A moment hierarchy for spins 5/2 on a 12-site fragment of the face-centred cubic lattice

All 12 sites have spin s = 5/2. H = Σ J Sᵢ·Sⱼ over 20 bonds:
J = 1 on 1–2, 2–3, 2–4, 2–5, 3–4, 3–5, 3–6, 3–7, 4–7, 5–7, 6–8, 6–9, 6–10, 6–11, 7–11, 8–9, 8–10, 8–12, 9–11, 10–11
It has 2.2×10⁹ states and 8 site symmetries. Enclose its ground-state energy E₀.

Bounds are rounded outwards (lower ones down, upper ones up). Gaps and percentages come from the printed bounds.

Luttinger–Tisza. As a matrix, J + diag(μ) ⪰ 0 for μ = 1 on {1,12}, 3 on {2,7,8,11} and 2 on {3,4,5,6,9,10}. Then H + ½Σ μSᵢ² is a sum of squares, and E₀ ≥ −½Σ μ s(s+1) = −½(2×1×8.75 + 4×3×8.75 + 6×2×8.75) ≥ −113.750. With s² instead, unentangled states have ⟨H⟩ ≥ −81.250.

Or split H into solvable pieces and their symmetry images, and add up the minima. S(A) sums the spins on the sites A:
  0.5 S₇·S(4,5,11) ≥ −0.5×(5/2)×(15/2 + 1) = −10.625; likewise S₁₁·S(7,9,10)
  0.5 S₂·S(1,4) ≥ −0.5×(5/2)×(5 + 1) = −7.5; likewise S₂·S(1,5), S₈·S(9,12) and S₈·S(10,12)
  0.25 S(2,3,4)² ≥ 0.25×(1/2)×(3/2) = 0.1875; likewise S(2,3,5)², S(6,8,9)² and S(6,8,10)²
  0.25 S(3,4,7)² ≥ 0.25×(1/2)×(3/2) = 0.1875; likewise S(3,5,7)², S(6,9,11)² and S(6,10,11)²
  S₃·S₆ ≥ −(5/2)×(5/2 + 1) = −8.75
Pairs in several pieces get their full J: 2×0.5 = 1 on 1–2, 2–3, 2–4, 3–4, 3–7, 4–7, 7–11 (and pairs equivalent by symmetry). Subtract the squares' s(s+1) terms, 6×8.75 = 52.5. So E₀ ≥ −2×10.625 − 4×7.5 + 4×0.1875 + 4×0.1875 − 8.75 − 52.5 = −111. Luttinger–Tisza's optimum would make 0.5 S₇·S(4,5,11) ≈ −12.0, below its minimum.

From above, couple spins of sizes a and b to c (a ⊗ b → c), step by step. In a coupled state Sᵢ acts as gᵢS(A) (projection theorem), with g = 1 at first. Joining A to B adds the energy K times the product S(A)·S(B), where K = Σ J gᵢgⱼ over the bonds between them:
  Align S(1,4,5) to 15/2: g = 1/3.
  Align S(9,10,12) to 15/2: g = 1/3.
  S(1,4,5) with S₂, 15/2 ⊗ 5/2 → 5: product (30 − 63.75 − 8.75)/2 = −21.25, K = 3×1×(1/3) = 1, energy −21.25; g scales by (63.75 − 21.25)/30 = 17/12 and −5/12.
  S(1,2,4,5) with S₁₁, 5 ⊗ 5/2 → 15/2: product (63.75 − 30 − 8.75)/2 = 12.5, K = 0, energy 0; g scales by (30 + 12.5)/63.75 = 2/3 and 1/3.
  S(1,2,4,5,11) with S₇, 15/2 ⊗ 5/2 → 5: product (30 − 63.75 − 8.75)/2 = −21.25, K = 2×1×(17/54) + 1×(1/3) = 26/27, energy −1105/54; g scales by (63.75 − 21.25)/30 = 17/12 and −5/12.
  S(1,2,4,5,7,11) with S₈, 5 ⊗ 5/2 → 15/2: product (63.75 − 30 − 8.75)/2 = 12.5, K = 0, energy 0; g scales by (30 + 12.5)/63.75 = 2/3 and 1/3.
  S(1,2,4,5,7,8,11) with S(9,10,12), 15/2 ⊗ 15/2 → 2: product (6 − 63.75 − 63.75)/2 = −60.75, K = 3×1×(1/3)×(1/3) + 2×1×(17/54)×(1/3) = 44/81, energy −33; g scales by 1/2 and 1/2.
  S(1,2,4,5,7…12) with S₃, 2 ⊗ 5/2 → 9/2: product (24.75 − 6 − 8.75)/2 = 5, K = 1×(−85/648) + 2×1×(289/1944) + 1×(−5/36) = 53/1944, energy 265/1944; g scales by (6 + 5)/24.75 = 4/9 and 5/9.
  S(1…5,7…12) with S₆, 9/2 ⊗ 5/2 → 2: product (6 − 24.75 − 8.75)/2 = −13.75, K = 1×(5/9) + 3×1×(2/27) + 1×(17/243) = 206/243, energy −5665/486.
So E₀ ≤ −21.25 − 1105/54 − 33 + 265/1944 − 5665/486 < −86.233, with S = 2.

Matrix-product states of spin 0 keeping 10, 30, 100 and 300 multiplets (5 s) certify E₀ ≤ −91.834, −92.468, −92.496 and −92.496. From below, minimize ⟨H⟩ over moments that obey ⟨O†O⟩ ≥ 0 for O in a growing span of operators, and two commutator conditions that any ground state meets. Quadratics are Sᵢ·Sⱼ, Sᵢ×Sⱼ and the symmetric traceless tensors SᵢᵃSⱼᵇ (also with i = j). Gaps are relative to the best trial energy, −92.496:
  the identity and the 12 spins, which is Luttinger–Tisza with the best μ (26 moments, <0.1 s): E₀ ≥ −113.750, gap 23%
  + quadratics on the 20 bonds (225 moments, <0.1 s): E₀ ≥ −94.621, gap 2.3%
  + quadratics on 42 pairs within distance 2 (505 moments, 0.3 s): E₀ ≥ −93.549, gap 1.1%
  + quadratics on all 66 pairs (654 moments, 0.6 s): E₀ ≥ −93.498, gap 1.1%
  + ⟨[H, Sᵢ·Sⱼ×Sₖ]⟩ = 0 (654 moments, 0.6 s): E₀ ≥ −93.483, gap 1.1%
  + ⟨[O†, [H, O]]⟩ ≥ 0 (654 moments, 2 s): E₀ ≥ −93.194, gap 0.75%
  + Sᵢ(Sⱼ·Sₖ) and Sᵢ·Sⱼ×Sₖ on connected sites (2608 moments, 9 s): E₀ ≥ −92.565, gap 0.075%
So −7.7138 ≤ E₀/12 ≤ −7.7080. Entanglement gains at least −81.25 + 92.496 = 11.246, and the enclosure's width, 0.069, is 0.61% of that.

The quadratics gain 20.252 in reaching −93.498. That bound falls to −95.334 (9% of the gain lost) without Sᵢ·Sⱼ, falls to −108.511 (74% of the gain lost) without Sᵢ×Sⱼ and falls to −93.501 (under 1% of the gain lost) without the tensors.

Uncertified mean ⟨Sᵢ·Sⱼ⟩ in the last relaxation (trial state in brackets), for 25 of the 66 pairs:
  distance 1: −7.36 (−7.35) on 2 pairs like 1–2, −0.92 (−0.93) on 2 pairs like 2–3, −6.07 (−6.07) on 4 pairs like 2–4, −2.66 (−2.64) on 4 pairs like 3–4, −7.41 (−7.40) on 3–6, −0.99 (−1.01) on 2 pairs like 3–7, −6.25 (−6.24) on 4 pairs like 4–7
  distance 2: 0.87 (0.86) on 2 pairs like 1–3
  distance 3: −0.90 (−0.90) on 2 pairs like 1–6
  distance 4: 5.70 (5.71) on 2 pairs like 1–8
The pieces' gap of 20% arises as the trial state's unrounded correlations give 0.5 S₇·S(4,5,11) ≈ −9.6 against −10.625, 0.5 S₂·S(1,4) ≈ −6.71 against −7.5, 0.25 S(2,3,4)² ≈ 1.7 against 0.1875, 0.25 S(3,4,7)² ≈ 1.6 against 0.1875 and S₃·S₆ ≈ −7.4 against −8.75.

With ⟨H⟩ at most the trial energy, quadratics and commutators certify that in any ground state ⟨Sᵢ·Sⱼ⟩, averaged over the 2 pairs like 2–3, is in [−2.59, 0.95], which leaves its sign open. Likewise S(S+1) ≤ 12.2, so the total spin is at most 3.